LiHe₂⁵⁺ as a symmetric line: a lower bound from the local energy of a Jastrow function, built term by term from a shortlist

Two electrons move around these fixed nuclei, with positions (x, y, z) in bohr:
  1: charge 3 at (0, 0, 0)
  2: charge 2 at (0, 0, 0.4)
  3: charge 2 at (0, 0, −0.4)
E is the ground-state energy. In atomic units, without the constant repulsion between the nuclei, H = −∇²/2 + V, where ∇ acts on the coordinates of both electrons, u is the distance between them, and V is 1/u plus the sum over electrons and nuclei of −(charge)/(distance). Write Δ for ∇².
A variational calculation with many Gaussians gives −24.450, a little above E (computed). The task is to prove a lower bound without a basis set.

Terms that are alike share a coefficient, and are written as sums:
  Σ is over all the nuclei
  Σ_A is over nucleus 1
  Σ_B is over nuclei 2 and 3
  Σ_K is over the pairs (1, 2) and (1, 3), 0.40 apart
  Σ_L is over the pair (2, 3), 0.80 apart
Inside a sum, a is an electron's distance from the first nucleus and b from the second. So |∇a| = 1 and Δa = 2/a, and c = ∇a·∇b is the cosine of the angle between the directions to the two nuclei. Also r² = x² + y² + z². A term for one electron stands for its sum over both.
Terms for both electrons depend on u and, inside a sum, on the electrons' distances a₁ and a₂ from the nucleus, on Hylleraas's coordinates s = a₁ + a₂ and t = a₁ − a₂, and on the scalar product h of their positions measured from it. In those terms p = a₁a₂, and c is instead h/p, the cosine of the angle between the electrons. Then
  |∇s|² = 2, |∇t|² = 2, |∇u|² = 2, |∇h|² = (s² + t²)/2, ∇s·∇t = 0, ∇s·∇u = s(1 − c)/u, ∇s·∇h = sc, ∇t·∇u = t(1 + c)/u, ∇t·∇h = −tc, ∇u·∇h = −u, Δs = 2s/p, Δt = −2t/p, Δu = 4/u, Δh = 0.
They may also use v = z/√(0.1 + r²) and w = z/(0.1 + r²), with a subscript for the electron.

The local energy of φ = exp(−S) is
  W = Hφ/φ = V + ΔS/2 − |∇S|²/2.
For any state ψ, integration by parts gives ⟨ψ|H − W|ψ⟩ = ∫|∇ψ − ψ∇φ/φ|²/2 ≥ 0, so E ≥ inf W (Barta's inequality). Here S must be finite inside the region. It may have cusps, but no kink across a surface, which would add a delta function to W. W is concave in the coefficients of S, so optimizing them is a convex problem with one constraint for each configuration, and only a few constraints are active. Adding a multiple of f to S changes W at the rate Δf/2 − ∇S·∇f. It can raise the best bound by at most its coefficient times the sum of these rates, weighted by the active constraints' Lagrange multipliers. Limits are for ε → 0⁺. Where W diverges, the constraint is that its leading coefficient is not negative, and the rates are those of that coefficient. The rates use the printed coefficients. Multipliers and optimized values are only computed. The multipliers add up to 1, apart from those where W diverges, and negligible ones are left out. “Proved” means that W ≥ the bound was verified for all configurations by interval arithmetic on boxes, with 1/r as a coordinate far away, and with each pole bounded through its coefficient. In six dimensions that is costly, so only the last S is proved. To keep it affordable, the optimization holds the coefficient of each pole at a nucleus above 0.036, and that of 1/u above 0.15. The proved bound is rounded down, and the gaps and the final percentage come from the printed energies.

Start with S = α Σ_A(a) + β Σ_B(a), a product of orbitals on all the nuclei. W's poles at the nuclei must not be negative, so α ≥ 3 and β ≥ 2. But far away all the ∇a are parallel, so |∇S|² tends to at least 98, and the best bound is only −49. S needs each cusp only near its own nucleus.

The first new term comes from a scan of logarithms and reciprocals of sums over the nuclei, with constants sized from the charges and the variational calculation. Every candidate in turn is added, with all the coefficients roughly optimized, and one is picked by how much of the gap to the computed E it closes, with a penalty for its length. The other candidates shown are sampled afterwards, favouring those that gain, but leaving out any that beat it or nearly tie.

Round 1. About 70 candidates are tried for a term γf, including these:
  f = ln(Σ(1/(0.5 + a²))), for which, with m for the sum, ∇m = Σ((−2a/(0.5 + a²)²)∇a), Δm = Σ(8a²/(0.5 + a²)³ − 6/(0.5 + a²)²) and Δf = Δm/m − |∇m|²/m².
  f = ln(Σ(1/(2 + a)⁴)), for which, with m for the sum, ∇m = Σ((−4/(2 + a)⁵)∇a), Δm = Σ(20/(2 + a)⁶ − 8/(a(2 + a)⁵)) and Δf = Δm/m − |∇m|²/m².
  f = ln(Σ(1/(2 + a)²)), for which, with m for the sum, ∇m = Σ((−2/(2 + a)³)∇a), Δm = Σ(6/(2 + a)⁴ − 4/(a(2 + a)³)) and Δf = Δm/m − |∇m|²/m².
  f = ln(2 Σ_A(exp(−3a)) + Σ_B(exp(−3a))).
  f = ln(1.5 Σ_A(exp(−6a)) + Σ_B(exp(−6a))).
With all the coefficients optimized again:
  f | best γ | bound
  ln(Σ(1/(0.5 + a²))) | no gain (meaning under about 1% of what is left to gain)
  ln(Σ(1/(2 + a)⁴)) | −2.0 | −27.1
  ln(Σ(1/(2 + a)²)) | −6.5 | −27.6
  ln(2 Σ_A(exp(−3a)) + Σ_B(exp(−3a))) | −0.93 | −25.7
  ln(1.5 Σ_A(exp(−6a)) + Σ_B(exp(−6a))) | −0.28 | −26.3
Keep ln(2 Σ_A(exp(−3a)) + Σ_B(exp(−3a))), so that S = α Σ_A(a) + β Σ_B(a) + γ ln(2 Σ_A(exp(−3a)) + Σ_B(exp(−3a))).
Refined further, the optimum has γ ≈ −0.931, β ≈ 0.427 and α ≈ 0.891, and before rounding gives inf W ≈ −25.74 (computed), which leaves a gap of 1.3 to the computed E.
At the optimum, the active constraints are:
  (1) electron 1 at (−0.27, 0, 0.22), 0.32 from nucleus 2; electron 2 at (0.27, 0.01, −0.22), 0.32 from nucleus 3; u ≈ 0.70: multiplier 0.95
  (2) electron 1 at (0, 0, 0.52), 0.12 from nucleus 2; electron 2 at (0, 0, −0.52), 0.12 from nucleus 3; u ≈ 1.0: multiplier 0.05
  (3) electron 1 at (ε, 0, 0), on nucleus 1; electron 2 at (4.1, 0, −0.6), 4.1 from nuclei 1 and 3; u ≈ 4.1: εW → α − 2.31γ − 3 (to three digits), multiplier 1.5

Later terms often gain nothing until others are there, so a larger search, which is not shown, first makes a shortlist. From about 300 simple terms, sized in the same way, it adds many to S, picking each to reduce the mean square of W's shortfall below a goal near the computed E. It then drops the least useful of them until 10 are left, and repeats the adding and dropping twice more.
The later rounds go back to the S of round 1, and only decide in what order to add these terms, and when to stop. Each optimizes roughly with every unused one, then fully with the three that look best, and keeps the best of those. Their pairs are tried too, and the best pair is kept instead if it does clearly better and none of the three gains much alone. Only then are the pairs shown, without near-ties. A few other terms are drawn at random for comparison. They are never kept, and are left out if they nearly tie with the best of the three, or beat it.

Round 2. The shortlist has 10 candidates for a term δf, and these look best:
  f = ln(0.5 + u), Δf = 4/(u(0.5 + u)) − 2/(0.5 + u)².
  f = Σ_L(1/(a + b)), Δf = Σ_L(−2/(a(a + b)²) − 2/(b(a + b)²) + 4(1 + c)/(a + b)³).
  f = 1/(0.03 + r²), Δf = 8r²/(0.03 + r²)³ − 6/(0.03 + r²)².
Others, for comparison:
  f = ln(Σ(1/(0.5 + a)²)), for which, with m for the sum, ∇m = Σ((−2/(0.5 + a)³)∇a), Δm = Σ(6/(0.5 + a)⁴ − 4/(a(0.5 + a)³)) and Δf = Δm/m − |∇m|²/m².
  f = Σ_K(ln(0.03 + ab)), Δf = Σ_K(2a/(b(0.03 + ab)) + 2b/(a(0.03 + ab)) + 2c/(0.03 + ab) − a²/(0.03 + ab)² − b²/(0.03 + ab)² − 2abc/(0.03 + ab)²).
With all the coefficients optimized again:
  f | rates at (1), (2), (3) | weighted sum | best δ | bound
  ln(0.5 + u) | −4.2, −5.1, 0 | −4.2 | −0.18 | −25.13
  Σ_L(1/(a + b)) | 3.5, 6.5, 0 | 3.7 | 0.055 | −25.58
  1/(0.03 + r²) | 230, 120, 0 | 220 | 0.00029 | −25.68
  ln(Σ(1/(0.5 + a)²)) | 4.6, −7.7, −2.5 | 0.24 | no gain
  Σ_K(ln(0.03 + ab)) | −22, −11, 27 | 19 | 0.0035 | −25.69
Keep ln(0.5 + u), so that S = α Σ_A(a) + β Σ_B(a) + γ ln(2 Σ_A(exp(−3a)) + Σ_B(exp(−3a))) + δ ln(0.5 + u).
Refined further, the optimum has δ ≈ −0.183, γ ≈ −0.916, β ≈ 0.452 and α ≈ 0.924, and before rounding gives inf W ≈ −25.13 (computed), which leaves a gap of 0.68.
At the optimum, the active constraints are:
  (1) electron 1 at (0.23, 0, −0.3), 0.25 from nucleus 3; electron 2 at (0.23, 0, 0.3), 0.25 from nucleus 2; u ≈ 0.60: multiplier 0.51
  (2) electron 1 at (0.13, 0, 0), 0.13 from nucleus 1; electron 2 at (0.66, 0, 0), 0.66 from nucleus 1; u ≈ 0.53: multiplier 0.39
  (3) electron 1 at (0.05, 0, 0.54), 0.15 from nucleus 2; electron 2 at (0.22, 0, −0.22), 0.28 from nucleus 3; u ≈ 0.78: multiplier 0.1
  (4) electron 1 at (ε, 0, 0), on nucleus 1; electron 2 at (4.9, 0, 2.3), 5.3 from nucleus 2; u ≈ 5.4: εW → α − 2.31γ − 3 (to three digits), multiplier 0.3

Round 3. The shortlist has nine candidates for a term ηf, and these look best:
  f = Σ(t²/((0.5 + s)(0.5 + u))).
  f = (v₁ − v₂)²/(0.5 + u).
  f = Σ(t²/(2 + s + u)), Δf = Σ(4/(2 + s + u) − 4t²/(p(2 + s + u)) − 4t²(2 + c)/(u(2 + s + u)²) − 2st²/(p(2 + s + u)²) + 4st²(1 − c)/(u(2 + s + u)³) + 8t²/(2 + s + u)³).
Others, for comparison:
  f = Σ_A(t²/(2 + s)³), Δf = Σ_A(4/(2 + s)³ − 4t²/(p(2 + s)³) − 6st²/(p(2 + s)⁴) + 24t²/(2 + s)⁵).
  f = Σ_B(t²/(2 + s)³), Δf = Σ_B(4/(2 + s)³ − 4t²/(p(2 + s)³) − 6st²/(p(2 + s)⁴) + 24t²/(2 + s)⁵).
  f = ln(Σ(1/(2 + a))), for which, with m for the sum, ∇m = Σ((−1/(2 + a)²)∇a), Δm = Σ(2/(2 + a)³ − 2/(a(2 + a)²)) and Δf = Δm/m − |∇m|²/m².
With all the coefficients optimized again:
  f | rates at (1), (2), (3), (4) | weighted sum | best η | bound
  Σ(t²/((0.5 + s)(0.5 + u))) | −0.57, −7.0, −1.2, −0.45 | −3.3 | −0.025 | −25.10
  (v₁ − v₂)²/(0.5 + u) | −19, 10, −16, 0 | −7.4 | −0.0098 | −25.08
  Σ(t²/(2 + s + u)) | −0.18, −2.2, −1.3, −1.0 | −1.4 | −0.045 | −25.11
  Σ_A(t²/(2 + s)³) | 0.096, −0.24, 0.045, −0.056 | −0.057 | no gain
  Σ_B(t²/(2 + s)³) | −0.069, −0.012, −0.18, 0 | −0.058 | −0.22 | −25.12
  ln(Σ(1/(2 + a))) | 0.090, 0.057, 0.21, −0.19 | 0.032 | 0.47 | −25.12
Some pairs, as ηf + ζg:
  f | g | best η, ζ | bound
  (v₁ − v₂)²/(0.5 + u) | Σ(t²/((0.5 + s)(0.5 + u))) | −0.0043, −0.038 | −25.05
  Σ(t²/((0.5 + s)(0.5 + u))) | Σ(t²/(2 + s + u)) | −0.024, −0.000085 | −25.10
  (v₁ − v₂)²/(0.5 + u) | Σ(t²/(2 + s + u)) | −0.0056, −0.049 | −25.07
Keep (v₁ − v₂)²/(0.5 + u) and Σ(t²/((0.5 + s)(0.5 + u))), so that S = α Σ_A(a) + β Σ_B(a) + γ ln(2 Σ_A(exp(−3a)) + Σ_B(exp(−3a))) + δ ln(0.5 + u) + η(v₁ − v₂)²/(0.5 + u) + ζ Σ(t²/((0.5 + s)(0.5 + u))).
Refined further, the optimum has ζ ≈ −0.0359, η ≈ −0.00435, δ ≈ −0.181, γ ≈ −0.922, β ≈ 0.442 and α ≈ 0.91, and before rounding gives inf W ≈ −25.05 (computed), which leaves a gap of 0.60.
At the optimum, the active constraints are:
  (1) electron 1 at (0.155, 0, 0.045), 0.16 from nucleus 1; electron 2 at (0.261, 0, 0.46), 0.27 from nucleus 2; u ≈ 0.43: multiplier 0.46
  (2) electron 1 at (−0.28, 0, 0.21), 0.34 from nucleus 2; electron 2 at (0.28, 0, −0.21), 0.34 from nucleus 3; u ≈ 0.70: multiplier 0.22
  (3) electron 1 at (0.17, 0, 0.05), 0.18 from nucleus 1; electron 2 at (0.13, 0, 0.57), 0.21 from nucleus 2; u ≈ 0.52: multiplier 0.18
  (4) electron 1 at (0.25, 0, 0.29), 0.27 from nucleus 2; electron 2 at (0.25, 0, −0.29), 0.27 from nucleus 3; u ≈ 0.58: multiplier 0.14
  (5) electron 1 at (ε, 0, 0), on nucleus 1; electron 2 at (1/ε, 0, 0.1/ε), far away: εW → α − 2.31γ − 3 (to three digits), multiplier 0.14

Round 4. The shortlist has seven candidates for a term κf, and these look best:
  f = Σ(t²u/(0.3 + s)³), Δf = Σ(4t²(2 + c)/(u(0.3 + s)³) + 4u/(0.3 + s)³ − 4t²u/(p(0.3 + s)³) + 6st²(c − 1)/(u(0.3 + s)⁴) − 6st²u/(p(0.3 + s)⁴) + 24t²u/(0.3 + s)⁵).
  f = Σ_L(1/(a + b)).
  f = (w₁ − w₂)²/(1 + u).
Others, for comparison:
  f = Σ_B(t²u/(2 + s)³), Δf = Σ_B(4t²(2 + c)/(u(2 + s)³) + 4u/(2 + s)³ − 4t²u/(p(2 + s)³) + 6st²(c − 1)/(u(2 + s)⁴) − 6st²u/(p(2 + s)⁴) + 24t²u/(2 + s)⁵).
  f = Σ_B(√(0.03 + a²)), Δf = Σ_B(3/√(0.03 + a²) − a²/((0.03 + a²)√(0.03 + a²))).
With all the coefficients optimized again:
  f | rates at (1), (2), (3), (4), (5) | weighted sum | best κ | bound
  Σ(t²u/(0.3 + s)³) | 3.3, 1.9, 3.0, 2.3, 0 | 2.8 | 0.052 | −24.96
  Σ_L(1/(a + b)) | 1.2, 3.5, 2.4, 3.4, 0 | 2.2 | 0.075 | −24.91
  (w₁ − w₂)²/(1 + u) | 56, −12, 50, −35, 0 | 27 | 0.0060 | −24.96
  Σ_B(t²u/(2 + s)³) | 0.13, 0.023, 0.12, 0.072, 0 | 0.097 | 0.19 | −25.03
  Σ_B(√(0.03 + a²)) | 0.79, 0.24, 0.17, 0.86, 0 | 0.57 | 0.049 | −25.02
Keep Σ_L(1/(a + b)), so that S = α Σ_A(a) + β Σ_B(a) + γ ln(2 Σ_A(exp(−3a)) + Σ_B(exp(−3a))) + δ ln(0.5 + u) + η(v₁ − v₂)²/(0.5 + u) + ζ Σ(t²/((0.5 + s)(0.5 + u))) + κ Σ_L(1/(a + b)).
Refined further, the optimum has κ ≈ 0.0753, ζ ≈ −0.0753, η ≈ 0.00157, δ ≈ −0.191, γ ≈ −0.926, β ≈ 0.513 and α ≈ 0.901, and before rounding gives inf W ≈ −24.91 (computed), which leaves a gap of 0.46.
At the optimum, the active constraints with the largest multipliers, apart from those where W diverges, are:
  (1) electron 1 at (0.176, 0, 0.028), 0.18 from nucleus 1; electron 2 at (0.347, 0, 0.444), 0.35 from nucleus 2; u ≈ 0.45: multiplier 0.51
  (2) electron 1 at (−0.143, 0.184, 0.18), 0.29 from nucleus 1; electron 2 at (0.233, 0, −0.18), 0.29 from nucleus 1; u ≈ 0.55: multiplier 0.29
  (3) electron 1 at (0.2, 0, 0.03), 0.20 from nucleus 1; electron 2 at (0.16, 0, 0.68), 0.32 from nucleus 2; u ≈ 0.65: multiplier 0.1
  (4) electron 1 at (0.09, 0.09, 0), 0.13 from nucleus 1; electron 2 at (0.8/ε, 0, 0.6/ε), far away: multiplier 0.08

Round 5. The shortlist has six candidates for a term νf, and these look best:
  f = 1/(0.03 + r²).
  f = Σ(t²u/(0.3 + s)³).
  f = Σ_L(1/(0.03 + ab)), Δf = Σ_L(−2a/(b(0.03 + ab)²) − 2b/(a(0.03 + ab)²) − 2c/(0.03 + ab)² + 2a²/(0.03 + ab)³ + 2b²/(0.03 + ab)³ + 4abc/(0.03 + ab)³).
Others, for comparison:
  f = Σ_K(ln(a + b)), Δf = Σ_K(2/(a(a + b)) + 2/(b(a + b)) − 2(1 + c)/(a + b)²).
  f = Σ_A(t²/(2 + s + u)²), Δf = Σ_A(4/(2 + s + u)² − 4t²/(p(2 + s + u)²) − 8t²(2 + c)/(u(2 + s + u)³) − 4st²/(p(2 + s + u)³) + 12st²(1 − c)/(u(2 + s + u)⁴) + 24t²/(2 + s + u)⁴).
  f = Σ_B(√(0.1 + a²)), Δf = Σ_B(3/√(0.1 + a²) − a²/((0.1 + a²)√(0.1 + a²))).
With all the coefficients optimized again:
  f | best ν | bound
  1/(0.03 + r²) | 0.00039 | −24.89
  Σ(t²u/(0.3 + s)³) | 0.048 | −24.81
  Σ_L(1/(0.03 + ab)) | −0.000060 | −24.88
  Σ_K(ln(a + b)) | −0.014 | −24.89
  Σ_A(t²/(2 + s + u)²) | −0.69 | −24.89
  Σ_B(√(0.1 + a²)) | no gain
Keep Σ(t²u/(0.3 + s)³), so that S = α Σ_A(a) + β Σ_B(a) + γ ln(2 Σ_A(exp(−3a)) + Σ_B(exp(−3a))) + δ ln(0.5 + u) + η(v₁ − v₂)²/(0.5 + u) + ζ Σ(t²/((0.5 + s)(0.5 + u))) + κ Σ_L(1/(a + b)) + ν Σ(t²u/(0.3 + s)³).
Refined further, the optimum has ν ≈ 0.0478, κ ≈ 0.0572, ζ ≈ −0.0808, η ≈ −0.00162, δ ≈ −0.2, γ ≈ −0.918, β ≈ 0.499 and α ≈ 0.919, and before rounding gives inf W ≈ −24.81 (computed), which leaves a gap of 0.36.
At the optimum, the active constraints with the largest multipliers, apart from those where W diverges, are:
  (1) electron 1 at (−0.11, 0.249, −0.193), 0.33 from nucleus 1; electron 2 at (0.273, 0, 0.194), 0.33 from nucleus 1; u ≈ 0.60: multiplier 0.425
  (2) electron 1 at (0.176, 0.001, 0.036), 0.18 from nucleus 1; electron 2 at (0.321, 0, 0.367), 0.32 from nucleus 2; u ≈ 0.36: multiplier 0.4
  (3) electron 1 at (−0.14, 0, 0), 0.14 from nucleus 1; electron 2 at (4.3, 0, 0), 4.3 from nuclei 1, 2 and 3; u ≈ 4.4: multiplier 0.17
  (4) electron 1 at (0, 0, −0.58), 0.18 from nucleus 3; electron 2 at (0, 0, 0.58), 0.18 from nucleus 2; u ≈ 1.2: multiplier 0.005

Round 6. The shortlist has five candidates for a term τf, and these look best:
  f = (w₁ − w₂)²/(1 + u).
  f = Σ_L(1/(0.03 + ab)).
  f = Σ(t²/(2 + s + u)).
Others, for comparison:
  f = ln(0.03 Σ_A(exp(−3a)) + Σ_B(exp(−3a))).
  f = Σ_B(u²/(2 + s)²), Δf = Σ_B(12/(2 + s)² − 8s(1 − c)/(2 + s)³ − 4su²/(p(2 + s)³) + 12u²/(2 + s)⁴).
With all the coefficients optimized again:
  f | best τ | bound
  (w₁ − w₂)²/(1 + u) | 0.0047 | −24.78
  Σ_L(1/(0.03 + ab)) | −0.000060 | −24.79
  Σ(t²/(2 + s + u)) | −0.063 | −24.77
  ln(0.03 Σ_A(exp(−3a)) + Σ_B(exp(−3a))) | 0.035 | −24.80
  Σ_B(u²/(2 + s)²) | no gain
Keep Σ(t²/(2 + s + u)), so that S = α Σ_A(a) + β Σ_B(a) + γ ln(2 Σ_A(exp(−3a)) + Σ_B(exp(−3a))) + δ ln(0.5 + u) + η(v₁ − v₂)²/(0.5 + u) + ζ Σ(t²/((0.5 + s)(0.5 + u))) + κ Σ_L(1/(a + b)) + ν Σ(t²u/(0.3 + s)³) + τ Σ(t²/(2 + s + u)).
Refined further, the optimum has τ ≈ −0.0634, ν ≈ 0.0605, κ ≈ 0.0869, ζ ≈ −0.0743, η ≈ 0.00141, δ ≈ −0.202, γ ≈ −0.928, β ≈ 0.528 and α ≈ 0.897, and before rounding gives inf W ≈ −24.77 (computed), which leaves a gap of 0.32.
At the optimum, the active constraints with the largest multipliers, apart from those where W diverges, are:
  (1) electron 1 at (0.036, 0.263, 0.173), 0.32 from nucleus 1; electron 2 at (0.266, 0, −0.173), 0.32 from nucleus 1; u ≈ 0.49: multiplier 0.41
  (2) electron 1 at (0.18, 0, 0.02), 0.18 from nucleus 1; electron 2 at (0.35, 0, 0.34), 0.36 from nucleus 2; u ≈ 0.36: multiplier 0.36
  (3) electron 1 at (0.18, 0, 0), 0.18 from nucleus 1; electron 2 at (−1.1, 0, 0), 1.1 from nucleus 1; u ≈ 1.3: multiplier 0.21
  (4) electron 1 at (0, 0, 0.75), 0.35 from nucleus 2; electron 2 at (0, 0, −1/ε), far away: multiplier 0.02

Round 7. The shortlist has four candidates for a term ξf, and these look best:
  f = Σ_L(1/(0.03 + ab)).
  f = (w₁ − w₂)²/(1 + u).
  f = 1/(0.03 + r²).
Others, for comparison:
  f = Σ_A(t²/(0.3 + s)³), Δf = Σ_A(4/(0.3 + s)³ − 4t²/(p(0.3 + s)³) − 6st²/(p(0.3 + s)⁴) + 24t²/(0.3 + s)⁵).
  f = Σ_A(u²/(0.5 + s)²), Δf = Σ_A(12/(0.5 + s)² − 8s(1 − c)/(0.5 + s)³ − 4su²/(p(0.5 + s)³) + 12u²/(0.5 + s)⁴).
With all the coefficients optimized again:
  f | best ξ | bound
  Σ_L(1/(0.03 + ab)) | −0.000068 | −24.72
  (w₁ − w₂)²/(1 + u) | 0.0033 | −24.75
  1/(0.03 + r²) | 0.00019 | −24.75
  Σ_A(t²/(0.3 + s)³) | no gain
  Σ_A(u²/(0.5 + s)²) | no gain
Keep Σ_L(1/(0.03 + ab)), so that S = α Σ_A(a) + β Σ_B(a) + γ ln(2 Σ_A(exp(−3a)) + Σ_B(exp(−3a))) + δ ln(0.5 + u) + η(v₁ − v₂)²/(0.5 + u) + ζ Σ(t²/((0.5 + s)(0.5 + u))) + κ Σ_L(1/(a + b)) + ν Σ(t²u/(0.3 + s)³) + τ Σ(t²/(2 + s + u)) + ξ Σ_L(1/(0.03 + ab)).
Refined further, the optimum has ξ ≈ −0.0000684, τ ≈ −0.066, ν ≈ 0.0617, κ ≈ 0.1, ζ ≈ −0.0745, η ≈ 0, δ ≈ −0.199, γ ≈ −0.905, β ≈ 0.53 and α ≈ 0.951, and before rounding gives inf W ≈ −24.716 (computed), which leaves a gap of 0.27.
At the optimum, the active constraints with the largest multipliers are:
  (1) electron 1 at (0.14, 0, 0.06), 0.15 from nucleus 1; electron 2 at (0.27, 0, 0.32), 0.28 from nucleus 2; u ≈ 0.29: multiplier 0.331
  (2) electron 1 at (−0.21, 0.03, 0.19), 0.28 from nucleus 1; electron 2 at (0.21, 0, −0.19), 0.28 from nucleus 1; u ≈ 0.57: multiplier 0.29
  (3) electron 1 at (−0.16, 0, 0), 0.16 from nucleus 1; electron 2 at (1.08, 0, 0), 1.1 from nucleus 1; u ≈ 1.2: multiplier 0.2
  (4) electron 1 at (0, 0, 0.61), 0.21 from nucleus 2; electron 2 at (0, 0, −0.61), 0.21 from nucleus 3; u ≈ 1.2: multiplier 0.1

Round 8. The shortlist has three candidates for a term θf:
  f = Σ_K(ln(0.3 + (a − b)²)), Δf = Σ_K(4(a − b)/(a(0.3 + (a − b)²)) − 4(a − b)/(b(0.3 + (a − b)²)) + 4(1 − c)/(0.3 + (a − b)²) + 8(a − b)²(c − 1)/(0.3 + (a − b)²)²).
  f = (w₁ − w₂)²/(1 + u).
  f = 1/(0.03 + r²).
Others, for comparison:
  f = Σ(u/(0.5 + s)²), Δf = Σ(4/(u(0.5 + s)²) − 4s(1 − c)/(u(0.5 + s)³) − 4su/(p(0.5 + s)³) + 12u/(0.5 + s)⁴).
  f = Σ_B(1/((0.5 + a₁²)(0.5 + a₂²))).
With all the coefficients optimized again:
  f | best θ | bound
  Σ_K(ln(0.3 + (a − b)²)) | 0.018 | −24.707
  (w₁ − w₂)²/(1 + u) | 0.0020 | −24.703
  1/(0.03 + r²) | 0.00034 | −24.698
  Σ(u/(0.5 + s)²) | no gain
  Σ_B(1/((0.5 + a₁²)(0.5 + a₂²))) | −0.0078 | −24.706
Some pairs, as θf + ωg:
  f | g | best θ, ω | bound
  (w₁ − w₂)²/(1 + u) | Σ_K(ln(0.3 + (a − b)²)) | 0.0055, 0.046 | −24.654
  1/(0.03 + r²) | (w₁ − w₂)²/(1 + u) | 0.00044, 0.0037 | −24.668
  1/(0.03 + r²) | Σ_K(ln(0.3 + (a − b)²)) | 0.00027, 0.013 | −24.694
Keep (w₁ − w₂)²/(1 + u) and Σ_K(ln(0.3 + (a − b)²)), so that S = α Σ_A(a) + β Σ_B(a) + γ ln(2 Σ_A(exp(−3a)) + Σ_B(exp(−3a))) + δ ln(0.5 + u) + η(v₁ − v₂)²/(0.5 + u) + ζ Σ(t²/((0.5 + s)(0.5 + u))) + κ Σ_L(1/(a + b)) + ν Σ(t²u/(0.3 + s)³) + τ Σ(t²/(2 + s + u)) + ξ Σ_L(1/(0.03 + ab)) + θ(w₁ − w₂)²/(1 + u) + ω Σ_K(ln(0.3 + (a − b)²)).
Refined further, the optimum has ω ≈ 0.0445, θ ≈ 0.00531, ξ ≈ −0.0000631, τ ≈ −0.0504, ν ≈ 0.0653, κ ≈ 0.0876, ζ ≈ −0.0865, η ≈ −0.0215, δ ≈ −0.207, γ ≈ −1, β ≈ 0.418 and α ≈ 0.879, and before rounding gives inf W ≈ −24.654 (computed), which leaves a gap of 0.20.
At the optimum, the active constraints with the largest multipliers, apart from those where W diverges, are:
  (1) electron 1 at (0.104, 0.165, 0.102), 0.22 from nucleus 1; electron 2 at (0.33, 0, 0.369), 0.33 from nucleus 2; u ≈ 0.39: multiplier 0.552
  (2) electron 1 at (−0.16, 0, 0.26), 0.21 from nucleus 2; electron 2 at (0.16, 0, −0.26), 0.21 from nucleus 3; u ≈ 0.61: multiplier 0.23
  (3) electron 1 at (0.18, 0, 0), 0.18 from nucleus 1; electron 2 at (−1.7, 0, 0), 1.7 from nuclei 1, 2 and 3; u ≈ 1.9: multiplier 0.09
  (4) electron 1 at (0, 0, 0.64), 0.24 from nucleus 2; electron 2 at (0, 0, −1/ε), far away: multiplier 0.06

Round 9. The shortlist has one candidate for a term σf:
  f = 1/(0.03 + r²).
Others, for comparison:
  f = Σ_K(ln(0.03 + (a − b)²)), Δf = Σ_K(4(a − b)/(a(0.03 + (a − b)²)) − 4(a − b)/(b(0.03 + (a − b)²)) + 4(1 − c)/(0.03 + (a − b)²) + 8(a − b)²(c − 1)/(0.03 + (a − b)²)²).
  f = Σ_K(ln(0.1 + (a − b)²)), Δf = Σ_K(4(a − b)/(a(0.1 + (a − b)²)) − 4(a − b)/(b(0.1 + (a − b)²)) + 4(1 − c)/(0.1 + (a − b)²) + 8(a − b)²(c − 1)/(0.1 + (a − b)²)²).
  f = Σ(u²/(0.3 + s)³), Δf = Σ(12/(0.3 + s)³ − 12s(1 − c)/(0.3 + s)⁴ − 6su²/(p(0.3 + s)⁴) + 24u²/(0.3 + s)⁵).
With all the coefficients optimized again:
  f | best σ | bound
  1/(0.03 + r²) | 0.00024 | −24.622
  Σ_K(ln(0.03 + (a − b)²)) | −0.00037 | −24.651
  Σ_K(ln(0.1 + (a − b)²)) | no gain
  Σ(u²/(0.3 + s)³) | 0.0032 | −24.651
Keep 1/(0.03 + r²), so that S = α Σ_A(a) + β Σ_B(a) + γ ln(2 Σ_A(exp(−3a)) + Σ_B(exp(−3a))) + δ ln(0.5 + u) + η(v₁ − v₂)²/(0.5 + u) + ζ Σ(t²/((0.5 + s)(0.5 + u))) + κ Σ_L(1/(a + b)) + ν Σ(t²u/(0.3 + s)³) + τ Σ(t²/(2 + s + u)) + ξ Σ_L(1/(0.03 + ab)) + θ(w₁ − w₂)²/(1 + u) + ω Σ_K(ln(0.3 + (a − b)²)) + σ/(0.03 + r²).
Refined further, the optimum has σ ≈ 0.000248, ω ≈ 0.0471, θ ≈ 0.00635, ξ ≈ −0.0000697, τ ≈ −0.0542, ν ≈ 0.0631, κ ≈ 0.082, ζ ≈ −0.0891, η ≈ −0.026, δ ≈ −0.205, γ ≈ −1, β ≈ 0.406 and α ≈ 0.886, and before rounding gives inf W ≈ −24.622 (computed), which leaves a gap of 0.17.

With the coefficients rounded one at a time, optimizing the rest again, and with room left for the interval arithmetic,
  S = 0.886 Σ_A(a) + 0.406 Σ_B(a) − 1.004 ln(2 Σ_A(exp(−3a)) + Σ_B(exp(−3a))) − 0.203 ln(0.5 + u) − 0.025(v₁ − v₂)²/(0.5 + u) − 0.09 Σ(t²/((0.5 + s)(0.5 + u))) + 0.084 Σ_L(1/(a + b)) + 0.06 Σ(t²u/(0.3 + s)³) − 0.055 Σ(t²/(2 + s + u)) − 0.00007 Σ_L(1/(0.03 + ab)) + 0.006(w₁ − w₂)²/(1 + u) + 0.046 Σ_K(ln(0.3 + (a − b)²)) + 0.0003/(0.03 + r²)
is proved to give E ≥ −24.64. Without the electrons' repulsion the energy would be −26.76 (computed), so the bound recovers about 92% of what the repulsion adds.